An infinite doubly bridged ribbon of GeSe₂, with a cell of 6.5 bohr and model ions

The chain runs along x with period a = 6.5 bohr, and each cell holds Ge at (0, 0, 0) and Se at ±(1/2, 3.1, 0), given as (x/a, y, z) with y and z in bohr. The atoms are clamped model ions, with Z = 4, r_c = 0.95 for Ge, and Z = 6, r_c = 0.85 for Se. They repel as point charges, and attract an electron by −Z[erf(2r/r_c + 2) + erf(2r/r_c − 2)]/2r. Electrons, N = 16 per cell, move in all of three-dimensional space with kinetic energy p²/2 and repulsion 1/r (atomic units). Bound the ground-state energy per cell, e, in the limit of long periodic supercells.

Bounds are rounded outwards (lower ones down, upper ones up). Gaps and percentages come from the printed numbers.

From below. Replace the repulsion by erf(r/s)/r with s = 1.6, which is smaller and has a positive Fourier transform. Its energy then lies above its tangent at any reference charge (Onsager). Neutralize each ion by Gaussian clouds ∝ exp(−r²/w²), with the charges Ge 4 (w = 2.2); Se 6 (w = 1.7). The electrons become independent, and a cloud of charge q adds q erf(r/√(w² + s²))/r to its ion's potential, which makes it short-ranged:

r | 0.5 | 1 | 2 | 3 | 4
Ge | 0.92 | −0.65 | −0.60 | −0.16 | −0.038
Se | 1.4 | −1.4 | −0.68 | −0.14 | −0.023

The constants per cell are −N/(s√π) = −5.642 for the electrons' self-energy, −16.646 for the clouds', and 1.070 from the leftover repulsions Σqq′ erfc(d/√(w² + w′² + s²))/d between sites at distance d. They come from these pairs, at unrounded d:

pair | d | number per cell | energy
Ge–Se | 4.491 | 4 | 1.019
Se–Se | 6.200 | 1 | 0.014
Ge–Ge | 6.500 | 1 | 0.021
Se–Se | 6.500 | 2 | 0.016
others | – | – | 0.0001

Neumann walls can only lower the levels, so cut space at a centred tube of cross-section 16 × 11. Outside it the potential exceeds −0.0050, so nothing there lies below the Fermi level, −0.135. Each screened ion's potential is negative from the walls on, so adding its mirror images lowers the potential inside and makes it periodic. Those bands are certified with 3625 cosine and plane waves, where a Schur complement for the others costs 0.0069, and on 18 k-points, where concavity in k costs 0.0058. With both allowances they sum to at least −5.411, and the occupied ones, with all but the farthest waves' part of that complement, are:

band | parity | near k = 0 | sampled range | electrons | energy
1 | even in y, even in z | −0.681 | −0.681 to −0.639 | 2 | −1.323
2 | odd in y, even in z | −0.630 | −0.630 to −0.604 | 2 | −1.235
3 | even in y, even in z | −0.366 | −0.453 to −0.366 | 2 | −0.809
4 | odd in y, even in z | −0.189 | −0.311 to −0.189 | 2 | −0.500
5 | even in y, even in z | −0.220 | −0.282 to −0.220 | 2 | −0.530
6 | even in y, odd in z | −0.218 | −0.218 to −0.164 | 2 | −0.388
7 | odd in y, even in z | −0.152 | −0.170 to −0.148 | 2 | −0.319
8 | odd in y, odd in z | −0.164 | −0.164 to −0.135 | 2 | −0.301
The energies total −5.405. Concavity, the farthest waves and rounding take off another 0.006.

From above. Take Bloch orbitals that vanish on the walls (3191 waves, periodic parts frozen around each of 6 k-points). Confining the electric field to the tube can only raise its energy (Thomson), which bounds the electrostatics by an Ewald sum over mirror images, whose cores only repel. The freezing damps exchange at separation r by no more than a factor 1 − (r/21)², and what lies beyond is negative and dropped.

trial state | kinetic | ions and Hartree ≤ | exchange ≤ | e ≤ | time
unpolarized | 7.594 | −25.081 | −4.627 | −22.11 | 7 s

The lower bound depends on the clouds as follows, each with its own s. The sums list the three constants in the order above, and gaps are relative to the trial state's exchange energy.

clouds | s | constants + bands | e ≥ | gap to −22.11, over 4.627 | time
points (w = 0) | 2.4 | −3.761 − 20.687 + 0.177 − 5.289 | −29.56 | 161% | 5 s
Ge 4 (w = 2.2); Se 6 (w = 1.7) | 1.6 | −5.642 − 16.646 + 1.070 − 5.411 | −26.63 | 98% | 4 s
Ge 4 (w = 2.2); Se 3.4 (w = 1.8) + 2.6 (w = 1.7) | 1.6 | −5.642 − 16.327 + 1.125 − 5.786 | −26.63 | 98% | 5 s

At fixed clouds, s trades two losses, measured here in the best trial state: the dropped repulsion erfc(r/s)/r, mirror images included, and the energy of the density's fluctuations about its mean.

s | dropped repulsion | fluctuations | constants + bands | e ≥
0.72 | 0.422 | 8.27 | −12.538 − 19.013 + 0.592 − 1.224 | −32.19
1.1 | 0.996 | 4.31 | −8.206 − 18.100 + 0.743 − 2.291 | −27.86
1.6 | 2.11 | 2.24 | −5.642 − 16.646 + 1.070 − 5.411 | −26.63
2 | 3.24 | 1.47 | −4.514 − 15.430 + 1.459 − 8.693 | −27.18
2.4 | 4.54 | 1.02 | −3.761 − 14.255 + 1.972 − 12.267 | −28.32

The walls can also be moved in. The spreads are the electrons' uncertified rms y and z.

tube | potential outside ≥ | e ≥ (Neumann) | spread | e ≤ (Dirichlet) | spread
12 × 7 | −0.20 | −27.10 | some at the floor | −21.51 | 2.91, 1.20
14 × 9 | −0.035 | −26.69 | 3.03, 1.34 | −22.02 | 2.98, 1.30
16 × 11 | −0.0050 | −26.63 | 3.00, 1.32 | −22.11 | 3.02, 1.34

So −26.63 ≤ e ≤ −22.11, a gap of 0.283 per electron. Per cell it is 98% of the trial exchange energy and 20% of the upper bound's size. Narrowing the tube to 12 × 7 costs 0.47 below and 0.60 above, and there the proved floor outside, which is not sharp, limits the Fermi level. At s = 1.6 the two losses make up 46.7% and 49.6% of the gap, and the band sum's allowances 0.3%, which leaves 3.4% for the rest.